Ground-state bootstrap of a soft mode with two components

On the whole of ℝ², with ħ = 1, H = ½(p_x² + p_y²) + V and
  V = −(x² + y²) + (x² + y²)² + 0.25x²y² − 3(x + y) + 0.25(x³ − 3xy²).
Bound the ground energy E₀ on both sides.

Bounds, including derived ones, are rounded outwards (lower ones down, upper ones up). Widths, growth factors and percentages come from the printed numbers, and keep two significant digits.

Expanded, V = x⁴ + 2.25x²y² + y⁴ + 0.25x³ − 0.75xy² − x² − y² − 3x − 3y. The partial derivatives of V are
  V_x = 4x³ + 4.5xy² + 0.75x² − 0.75y² − 2x − 3
  V_y = 4.5x²y + 4y³ − 1.5xy − 2y − 3
Stationarity, ⟨[H, O]⟩ = 0, gives
  O = xp_x: ⟨p_x²⟩ = 4⟨x⁴⟩ + 4.5⟨x²y²⟩ + 0.75⟨x³⟩ − 0.75⟨xy²⟩ − 2⟨x²⟩ − 3⟨x⟩
  O = yp_y: ⟨p_y²⟩ = 4.5⟨x²y²⟩ + 4⟨y⁴⟩ − 1.5⟨xy²⟩ − 2⟨y²⟩ − 3⟨y⟩
  O = p_x: 4⟨x³⟩ + 4.5⟨xy²⟩ + 0.75⟨x²⟩ − 0.75⟨y²⟩ − 2⟨x⟩ − 3 = 0
  O = p_y: 4.5⟨x²y⟩ + 4⟨y³⟩ − 1.5⟨xy⟩ − 2⟨y⟩ − 3 = 0
So E₀ = ⟨ε⟩, with ε = 3x⁴ + 6.75x²y² + 3y⁴ + 0.625x³ − 1.875xy² − 2x² − 2y² − 4.5x − 4.5y.

Every state has ⟨O†O⟩ ≥ 0, and the ground state also has ⟨O†[H, O]⟩ ≥ 0, as O cannot lower its energy. For O = ∂_x + W, with a polynomial W, these are ⟨P⟩ ≥ 0 and ⟨N⟩ ≥ 0, where
  P = xV_x + W² − W_x, N = ½V_xx − 2WV_x + 0.5|∇W|², and likewise in the other variables.

From below:
  O = ∂_x − 1.6 + 1.5x − 0.73y + 0.82x² + 0.2xy + 0.81y²: P₁ = 4.6724x⁴ + 0.328x³y + 5.8684x²y² + 0.324xy³ + 0.6561y⁴ + 3.21x³ − 0.5972x²y + 1.388xy² − 1.1826y³ − 2.374x² − 2.83xy − 2.0591y² − 9.44x + 2.136y + 1.06
  O = ∂_y − 1.9 − 0.42x + 1.4y + 0.95x² − 0.3xy + 0.96y²: P₂ = 0.9025x⁴ − 0.57x³y + 6.414x²y² − 0.576xy³ + 4.9216y⁴ − 0.798x³ + 2.912x²y − 3.1464xy² + 2.688y³ − 3.4336x² − 0.036xy − 3.688y² + 1.896x − 10.24y + 2.21
  ε − 0.508P₁ − 0.492P₂ + 0.005V_x + 0.001V_y = 0.1823908x⁴ + 0.113816x³y + 0.6131648x²y² + 0.1188xy³ + 0.245274y⁴ − 0.593064x³ − 1.1248264x²y − 1.0095752xy² − 0.7177352y³ + 0.8990732x² + 1.453852xy + 0.8567688y² − 0.647312x − 0.549008y − 1.6438
This equals −1.82 + vᵀGv, where the positive pivots of G's Gaussian elimination show that it is a sum of squares:
  v = (y², xy, x², y, x, 1), G = [0.245274, 0.0594, 0.181, −0.3588676, −0.278, 0.122; 0.0594, 0.2511648, 0.056908, −0.2267876, −0.277, 0.174; 0.181, 0.056908, 0.1823908, −0.2854132, −0.296532, 0.13; −0.3588676, −0.2267876, −0.2854132, 0.6127688, 0.552926, −0.274504; −0.278, −0.277, −0.296532, 0.552926, 0.6390732, −0.323656; 0.122, 0.174, 0.13, −0.274504, −0.323656, 0.1762], pivots ≈ 0.25, 0.24, 0.048, 0.0016, 0.0053, 0.0015
Hence E₀ ≥ −1.82.

From above:
  O = ∂_x + 3.2x + 0.4y: N₃ = −25.6x⁴ − 3.2x³y − 28.8x²y² − 3.6xy³ − 4.8x³ − 0.6x²y + 4.8xy² + 0.6y³ + 18.8x² + 1.6xy + 2.25y² + 19.95x + 2.4y + 4.2
  O = ∂_y + 0.4x + 3.1y: N₄ = −3.6x³y − 27.9x²y² − 3.2xy³ − 24.8y⁴ + 1.2x²y + 9.3xy² + 2.25x² + 1.6xy + 18.4y² + 1.65x + 18.6y + 3.885
  −ε − 0.18N₃ − 0.19N₄ − 0.54V_x − 0.64V_y = 1.608x⁴ + 1.26x³y + 3.735x²y² + 1.256xy³ + 1.712y⁴ − 1.921x³ − 3x²y − 3.186xy² − 2.668y³ − 2.2165x² + 0.368xy − 1.496y² + 1.6755x + 1.814y + 2.04585
This equals 0.74 + vᵀGv:
  v = (y², xy, x², y, x, 1), G = [1.712, 0.628, 1.53, −1.334, −0.949, −1.36; 0.628, 0.675, 0.63, −0.644, −0.434, −0.514; 1.53, 0.63, 1.608, −1.066, −0.9605, −1.42; −1.334, −0.644, −1.066, 1.224, 0.698, 0.907; −0.949, −0.434, −0.9605, 0.698, 0.6235, 0.83775; −1.36, −0.514, −1.42, 0.907, 0.83775, 1.30585], pivots ≈ 1.7, 0.44, 0.23, 0.033, 0.037, 0.023
Hence E₀ ≤ −0.74.

Give weight 1 to x and y and weight 2 to each momentum. Both conditions, for all O up to a total weight, and stationarity, for products of two such O, form a semidefinite program in the moments. Its least and greatest ⟨H⟩ bound E₀, and its duals are checked exactly. The width between the bounds is relative to the zero-point energy, E₀ − min V ≈ 2.98.

constraints | free moments | lower | upper | width | seconds
⟨V⟩ with position moments only | 14 | −4.6951 | none | — | 0.01
weight 2, without ⟨O†[H, O]⟩ ≥ 0 | 11 | −1.810 | none | — | 0.02
weight 2 (8 operators) | 17 | −1.810 | −1.21 | 0.20 | 0.04
weight 3 (16 operators) | 35 | −1.7210 | −1.7127 | 0.0028 | 0.1
weight 4 (30 operators) | 52 | −1.718321 | −1.71818 | 4.7×10⁻⁵ | 0.5
weight 5 (50 operators) | 85 | −1.71829700 | −1.71829693 | 2.3×10⁻⁸ | 2

Trial states give E₀ ≤ −1.666 (Hartree product) and E₀ ≤ −1.71829696 (44 oscillator states a variable). The bootstrap's upper bound passes the first at weight 3.

With constraints left out at weight 3, each bound's distance from the opposite end of the best interval, [−1.71829700, −1.71829696], grows by the factor in brackets:

restriction | lower | upper
no O above weight 2 mixes variables | −1.749 (×11) | −1.654 (×11)
⟨O†O⟩ only without momenta | −2.82 (×410) | −1.651 (×12)
⟨O†O⟩ only to weight 2 | −1.810 (×34) | −1.50 (×39)
no O of weight 3 acts on x | −1.776 (×21) | −1.48 (×43)
no O of weight 3 acts on y | −1.772 (×20) | −1.40 (×57)

The same constraints bound other means. The further columns are uncertified.

mean of | certified at weight 3 | a loose optimum at weight 2, without ⟨O†[H, O]⟩ ≥ 0 | Hartree product state
x | [0.6429, 0.6446] | 0.64 | 0.63
y | [0.7522, 0.7544] | 0.73 | 0.75
x² | [0.5942, 0.5963] | 0.60 | 0.57
y² | [0.7596, 0.7624] | 0.74 | 0.75
xy | [0.4552, 0.4577] | 0.43 | 0.47
x⁴ | [0.6745, 0.6803] | 0.72 | 0.63
p_x² | [1.4663, 1.4748] | 1.38 | 1.47

The variance of x is at least 0.178, so the dipole sum rule makes its polarizability at least 4 × 0.178² ≥ 0.126. A Gaussian with variances 0.17 and 0.17, centred at (0.63, 0.76), gives E₀ ≤ −1.612, above the best upper bound by 3.6% of the zero-point energy. The harmonic approximation min V + ½Σω, with min V ≈ −4.695 and ω ≈ 2.29, 3.91, gives −1.595, which is provably too high.